The saturation field of the periodic Anderson model on the square lattice

Spin-½ electrons move on an infinite two-dimensional lattice. Each site i also has a second orbital, labelled i′. The bond vectors, in the lattice basis, are (1,0), (0,1). Each site has four bonds.

  H = −Σ_bonds t T_ij + Σ_sites [U₂ d_i′ − v T_ii′],

with T_ij = Σ_σ (c†_iσ c_jσ + h.c.), n_i = n_i↑ + n_i↓ and d_i = n_i↑ n_i↓. Here t = 1, U₂ = 4 and v = 1.5. There are n = 2 electrons per site. A field adds −ω times the total Sᶻ. What is the least ω = ω_c at which the state with all spins up is a ground state?

Bounds are rounded outwards (lower ones down, upper ones up), and Lanczos's values of Δ up. Percentages come from the printed bounds.

A lower bound on ω_c. The polarized state cannot hop, and is an eigenstate of H with energy 0 per site. If one flipped spin changes H by Δ, a dilute gas of them wins for ω < −Δ. Apply S⁻_i, summed over the cells R with phase exp(ik·R) at k = (π, π). Lanczos's recursion from this state has the diagonal elements 0, 18/41, ≈0.55049, ≈1.0548, ≈0.47107 and squared couplings 20.5, 87625/3362, ≈22.779, ≈24.070. Numbers marked ≈ are rounded from exact fractions, which the later steps use. Two vectors give Δ = 9/41 − √(81/1681 + 20.5) ≤ −4.3134, and further ones −6.4561, −7.3581 and −7.8427.
A larger basis has every configuration, up to translation, that H reaches in a few steps from a flip within one site. With 148 of them, the lowest Δ is about −4.449 at k = (0, 0), −4.853 at (0, π/2), −5.437 at (0, π), −5.028 at (π/3, π/3), −7.182 at (2π/3, 2π/3), −7.106 at (π, π/2) and −8.060 at (π, π). At k = (π, π) the proved bounds are:
steps | configurations | ω_c is at least
1 | 16 | 5.1502
2 | 44 | 6.9207
3 | 88 | 7.6824
4 | 148 | 8.0603
6 | 316 | 8.4025
9 | 688 | 8.5893
10 | 844 | 8.6208
The flip can also fall apart. A hole at k = (π, π) changes H by at most −4.5000, and a distant down electron at k = (0, 0) by at most −4.2720, so ω_c ≥ 8.772, which is better.

An upper bound. Spread the terms of one cell of H − ωSᶻ − μ Σ (n_i + n_i′) over equivalent places in a cluster operator h. The whole is then a positive sum of symmetric copies of h, so if all spins up is lowest in each, it is an exact ground state. The table has the least ω for which this was proved, with each type of term's total shared equally and with the shares optimized. Sites are named by position, so 10 is the site at (1,0).
row | sites | bonds | equal weights | optimized | excess over 8.772 | seconds
(a) | 00 01 | 1 | 8.782 | 8.782 | 0.11% | 0.1
(b) | 00 01 10 | 2 | 9.233 | 8.779 | 0.080% | 0.6
(c) | 00 01 10 11 | 4 | 8.777 | 8.777 | 0.057% | 9
(d) | 00 01 02 11 | 3 | 9.940 | 8.777 | 0.057% | 21

Row (a), with sites numbered from 1 as listed, has bonds 12. At ω = 8.79 and μ = 0.117, take
  h = −1.5(T_11′ + T_22′)/2 − 2 T_12 + 4(d_1′ + d_2′)/2 − 0.117(n_1 + n_2)/2 − 0.117(n_1′ + n_2′)/2 − 8.79(Sᶻ_1 + Sᶻ_2)/2 − 8.79(Sᶻ_1′ + Sᶻ_2′)/2.
All spins up has −9.024. With Sᶻ lower by ½, 1, 3/2, … the lowest levels exceed that by about 0.003, 0.004, 1.96, 4.24, 6.35, 8.79, 13.19, 17.58. So ω_c ≤ 8.79. The table's 8.782 has a separate certificate, not shown, with less rounded coefficients.

Result: 8.772 ≤ ω_c ≤ 8.777. So no larger complex can lie more than 0.005 per flip below the best of the trial states. The upper bound comes from row (c), by a separate certificate that is not shown.